Which excitation classes a density-matrix bound needs: the methyl anion (CH₃⁻) with C–H at 2.3 Å, (8e, 7o)

The model geometry is C3v, with these bond lengths in Å: each C–H 1.14. Angle: H1–C–H2 100°. From there C–H1, C–H2 and C–H3 are set to 2.3 Å, the pieces moving rigidly. H is the Coulomb Hamiltonian of 8 electrons in the 7 natural orbitals of a ¹A′ CASSCF/cc-pVDZ solution, with 1 inner orbital (1 a′) kept full. This finite model is defined by its integrals in double precision, and its lower bounds say nothing about the continuum.

Orbitals (Cs labels; main atomic weights):
1 (a′): C 2s
2 (a′): σ(C–H1); H1 1s 41%, C 2p 37%
3 (a″): σ(C–H2, C–H3); H2/H3 1s 61%, C 2p 37%
4 (a′): σ(C–H); H 1s 59%, C 2p 37%
5 (a′): σ*(C–H); C 2p 61%, H 1s 37%
6 (a′): σ*(C–H1); C 2p 61%, H1 1s 25%
7 (a″): σ*(C–H2, C–H3); C 2p 61%, H2/H3 1s 38%

The determinant Φ with occupations |2222000⟩ lies at −39.0647 hartree. E is H's lowest singlet eigenvalue, in millihartree (mEh) from there, and −E will be called the correlation energy. If operators are sorted by whether each index is filled or empty in Φ, which classes tighten the lower bound?

Energy bounds are rounded outwards (lower ones down, upper ones up). The gaps and percentages that follow come from the printed numbers.

⟨H⟩ is linear in the one- and two-electron density matrices (the moments), so its minimum under conditions that every state obeys is a lower bound, here certified in interval arithmetic. The minimizing moments are called the optimum. With annihilators a, occupations n = a†a and their total N, ⟨B†B⟩ ≥ 0 for any linear combination B of monomials aa (D), a†a† (Q) or a†a (G). For aaa (T1) or a†aa (T2), the three-electron terms cancel in ⟨B†B + BB†⟩ ≥ 0. The moments are spin-invariant, and obey the sum rules ⟨X(N − 8)⟩ = ⟨XS_z⟩ = 0 for X = 1 or a†a.

Full CI (260 ¹A′ functions) gives a state Ψ with the leading weights |2222000⟩ 0.638, |2121110⟩ 0.058, |2211101⟩ 0.058, |2202002⟩ 0.039, |2022020⟩ 0.039, |2220200⟩ 0.034 and occupations 1.986, 1.745, 1.745, 1.714, 0.281, 0.264, 0.264. Ψ proves E ≤ −212.87 and is numerically exact, so a lower bound's gap to that is its own slack. DQG gives E ≥ −232.51 in 0.1 s, a gap of 19.64 mEh, or 9.2% of the correlation energy.

Write o for an annihilator on the filled orbitals 1, 2, 3 and 4, and v for one on the empty 5, 6 and 7. The column Φ has ⟨B†B⟩, or ⟨B†B + BB†⟩, in Φ for a monomial B on distinct spin orbitals. Moments are uncertified. Barring one class of monomials from the B of DQG gives:
class | monomials | Φ | E ≥ without it | factor on the gap
oo (D) | C(8,2) = 28 | 1 | −233.6 | ×1.06
ov (D) | 8×6 = 48 | 0 | −232.81 | ×1.02
vv (D) | C(6,2) = 15 | 0 | −233.8 | ×1.07
o†o† (Q) | C(8,2) = 28 | 0 | −285.2 | ×3.68
o†v† (Q) | 8×6 = 48 | 0 | −270.4 | ×2.93
v†v† (Q) | C(6,2) = 15 | 1 | −282.0 | ×3.52
o†o (G) | 8×8 = 64 | 0 | −319.9 | ×5.45
o†v (G) | 8×6 = 48 | 0 | −638 | ×21.6
v†o (G) | 6×8 = 48 | 1 | −634 | ×21.4
v†v (G) | 6×6 = 36 | 0 | −259.0 | ×2.35

Without vv, the optimum violates D, for example on orbitals 4 [σ(C–H)] and 5 [σ*(C–H)]. Take B₁ = a₄↓a₄↑ and B₂ = a₅↓a₅↑.
rounded mean of | Ψ | optimum
B₁†B₁ = n₄↑n₄↓ | 0.780 | 0.778
B₂†B₂ = n₅↑n₅↓ | 0.065 | 0.043
B₁†B₂ = a†₄↑a†₄↓a₅↓a₅↑ | −0.190 | −0.204
In the last column the cross term's size exceeds the Cauchy–Schwarz limit √(0.778×0.043) = 0.183. For B = B₁ + 4B₂, ⟨B†B⟩ = 0.778 + 16×0.043 − 8×0.204 = −0.166, against 0.300 in Ψ.

Without o†o†, the optimum violates Q, for example on orbitals 1 [C 2s], 3 [σ(C–H2, C–H3)] and 7 [σ*(C–H2, C–H3)]. Take B₁ = a†₇↑a†₇↓, B₂ = a†₃↑a†₃↓ and B₃ = a†₁↑a†₁↓.
rounded mean of | Ψ | optimum
B₁†B₁ = (1−n₇↑)(1−n₇↓) = 1 − n₇↑ − n₇↓ + n₇↑n₇↓ | 0.809 | 0.759
B₂†B₂ = (1−n₃↑)(1−n₃↓) = 1 − n₃↑ − n₃↓ + n₃↑n₃↓ | 0.069 | 0.069
B₃†B₃ = (1−n₁↑)(1−n₁↓) = 1 − n₁↑ − n₁↓ + n₁↑n₁↓ | 0.006 | 0.054
B₁†B₂ = a₇↓a₇↑a†₃↑a†₃↓ = a†₃↑a†₃↓a₇↓a₇↑ | −0.208 | −0.239
B₁†B₃ = a₇↓a₇↑a†₁↑a†₁↓ = a†₁↑a†₁↓a₇↓a₇↑ | −0.040 | −0.188
B₂†B₃ = a₃↓a₃↑a†₁↑a†₁↓ = a†₁↑a†₁↓a₃↓a₃↑ | 0.014 | −0.015
For B = B₁ + 2B₂ + 2B₃, the last column gives ⟨B†B⟩ = 0.759 + 4×0.069 + 4×0.054 − 4×0.239 − 4×0.188 − 8×0.015 = −0.577, against 0.229 in Ψ.

Without o†v, the optimum violates G, for example on orbitals 2 [σ(C–H1)], 3 [σ(C–H2, C–H3)], 4 [σ(C–H)], 5 [σ*(C–H)], 6 [σ*(C–H1)] and 7 [σ*(C–H2, C–H3)]. Take B₁ = a†₇↑a₃↑, B₂ = a†₂↑a₆↑ and B₃ = a†₄↓a₅↓.
rounded mean of | Ψ | optimum
B₁†B₁ = n₃↑(1−n₇↑) = n₃↑ − n₃↑n₇↑ | 0.827 | 0.655
B₂†B₂ = (1−n₂↑)n₆↑ = n₆↑ − n₂↑n₆↑ | 0.086 | 0.271
B₃†B₃ = (1−n₄↓)n₅↓ = n₅↓ − n₄↓n₅↓ | 0.085 | 0.262
B₁†B₂ = a†₃↑a₇↑a†₂↑a₆↑ = a†₂↑a†₃↑a₇↑a₆↑ | −0.006 | 0.402
B₁†B₃ = a†₃↑a₇↑a†₄↓a₅↓ = −a†₃↑a†₄↓a₇↑a₅↓ | −0.120 | −0.402
B₂†B₃ = a†₆↑a₂↑a†₄↓a₅↓ = −a†₄↓a†₆↑a₅↓a₂↑ | 0.005 | 0.011
For B = B₁ − B₂ + B₃, the last column gives ⟨B†B⟩ = 0.655 + 0.271 + 0.262 − 2×0.402 − 2×0.402 − 2×0.011 = −0.442, against 0.760 in Ψ.

Now add one three-index class to DQG. An eigenvalue is the least value of a condition's mean square over B with coefficients of norm 1, here at the DQG optimum (– if above −10⁻⁵).
class | monomials | Φ | eigenvalue | E ≥ | gap closed
ooo (T1) | C(8,3) = 56 | 1 | – | −232.51 | 0%
oov (T1) | C(8,2)×6 = 168 | 0 | −0.017 | −230.74 | 9.0%
ovv (T1) | 8×C(6,2) = 120 | 0 | −0.018 | −231.42 | 5.5%
vvv (T1) | C(6,3) = 20 | 1 | – | −232.51 | 0%
o†oo (T2) | 8×C(8,2) = 224 | 0 | −0.0042 | −232.03 | 2.4%
o†ov (T2) | 8×8×6 = 384 | 0 | −0.017 | −230.61 | 9.7%
o†vv (T2) | 8×C(6,2) = 120 | 1 | – | −232.51 | 0%
v†oo (T2) | 6×C(8,2) = 168 | 1 | – | −232.51 | 0%
v†ov (T2) | 6×8×6 = 288 | 0 | −0.023 | −230.86 | 8.4%
v†vv (T2) | 6×C(6,2) = 90 | 0 | – | −232.51 | 0%

Within o†ov, the DQG optimum violates T2, for example on orbitals 1 [C 2s], 4 [σ(C–H)] and 5 [σ*(C–H)]. Take B₁ = a†₁↓a₅↓a₄↑ and B₂ = a†₁↓a₅↓a₁↑ (braces are anticommutators).
rounded mean of | Ψ | DQG
{B₁†, B₁} = (1−n₁↓)n₄↑n₅↓ + n₁↓(1−n₄↑)(1−n₅↓) = n₁↓ − n₁↓n₄↑ − n₁↓n₅↓ + n₄↑n₅↓ | 0.0559 | 0.0599
{B₂†, B₂} = n₁↑(1−n₁↓)n₅↓ + (1−n₁↑)n₁↓(1−n₅↓) | 0.0013 | −0.0002
{B₁†, B₂} = [(1−n₁↓)n₅↓ − n₁↓(1−n₅↓)]a†₄↑a₁↑ = −(n₁↓ − n₅↓)a†₄↑a₁↑ | 0.0029 | 0.0116
The last column's −0.0002 for B₂ is already impossible, and the cross term makes it worse. For B = B₁ − 4B₂, ⟨B†B + BB†⟩ = 0.0599 − 16×0.0002 − 8×0.0116 = −0.0361, against 0.0535 in Ψ. Alone, this 2×2 block gives E ≥ −232.41, closing 0.5% of the gap.

Two classes in the same B also bring their cross terms. The best six of the 21 pairs within T1 or T2:
pair | their separate shares | E ≥ | gap closed
o†oo with o†ov | 2.4% and 9.7% | −225.70 | 35%
o†ov with v†ov | 9.7% and 8.4% | −226.32 | 32%
oov with ovv | 9.0% and 5.5% | −228.08 | 23%
o†oo with v†ov | 2.4% and 8.4% | −229.23 | 17%
o†ov with v†vv | 9.7% and 0% | −229.78 | 14%
o†ov with v†oo | 9.7% and 0% | −229.92 | 13%

Across o†oo and o†ov, the DQG optimum violates T2, for example on orbitals 1 [C 2s], 2 [σ(C–H1)] and 6 [σ*(C–H1)]. Take B₁ = a†₁↓a₆↓a₁↑ and B₂ = a†₁↓a₂↓a₁↑.
rounded mean of | Ψ | DQG
{B₁†, B₁} = n₁↑(1−n₁↓)n₆↓ + (1−n₁↑)n₁↓(1−n₆↓) = n₁↓ − n₁↑n₁↓ + n₁↑n₆↓ − n₁↓n₆↓ | 0.0013 | 0.0010
{B₂†, B₂} = n₁↑(1−n₁↓)n₂↓ + (1−n₁↑)n₁↓(1−n₂↓) | 0.0014 | 0.0000
{B₁†, B₂} = [n₁↑(1−n₁↓) − (1−n₁↑)n₁↓]a†₆↓a₂↓ = (n₁↑ − n₁↓)a†₆↓a₂↓ | −0.0001 | −0.0028
In the last column B₂ has a mean square of about zero, which by Cauchy–Schwarz leaves no room for such a cross term. For B = B₁ + B₂, ⟨B†B + BB†⟩ = 0.0010 + 0.0000 − 2×0.0028 = −0.0046, against 0.0025 in Ψ. Alone, this 2×2 block gives E ≥ −232.35, closing 0.8% of the gap.

Across o†ov and v†ov, the DQG optimum violates T2, for example on orbitals 1 [C 2s] and 5 [σ*(C–H)]. Take B₁ = n₅↑a₁↑ and B₂ = a†₁↓a₅↓a₁↑.
rounded mean of | Ψ | DQG
{B₁†, B₁} = n₁↑n₅↑ + (1−n₁↑)n₅↑ = n₅↑ | 0.1403 | 0.1534
{B₂†, B₂} = n₁↑(1−n₁↓)n₅↓ + (1−n₁↑)n₁↓(1−n₅↓) | 0.0013 | −0.0002
{B₁†, B₂} = [n₁↑n₅↑ + (1−n₁↑)n₅↑]a†₁↓a₅↓ = n₅↑a†₁↓a₅↓ | −0.0022 | −0.0151
The last column's −0.0002 for B₂ is already impossible, and the cross term makes it worse. For B = B₁ + 7B₂, ⟨B†B + BB†⟩ = 0.1534 − 49×0.0002 − 14×0.0151 = −0.0678, against 0.1732 in Ψ. Alone, this 2×2 block gives E ≥ −232.45, closing 0.3% of the gap.

From the best pair, classes are added according to the eigenvalue that they expose at the last optimum.
added | eigenvalue | spin-adapted operators | E ≥ | gap over −E | DQG gap closed | seconds
o†oo, o†ov | −0.019 | 232 | −225.70 | 6.0% | 35% | 0.3
v†vv | −0.027 | 268 | −224.77 | 5.6% | 39% | 0.4
v†ov | −0.011 | 376 | −222.00 | 4.3% | 54% | 0.7
o†vv | −0.013 | 424 | −218.69 | 2.7% | 70% | 0.9
v†oo | −0.0082 | 490 | −215.09 | 1.0% | 89% | 1.3
ooo, oov, ovv, vvv | not calculated | 637 | −215.09 | 1.0% | 89% | 1.6

With 36% of the operators, o†oo and o†ov bring 39% of what all of T1 and T2 bring.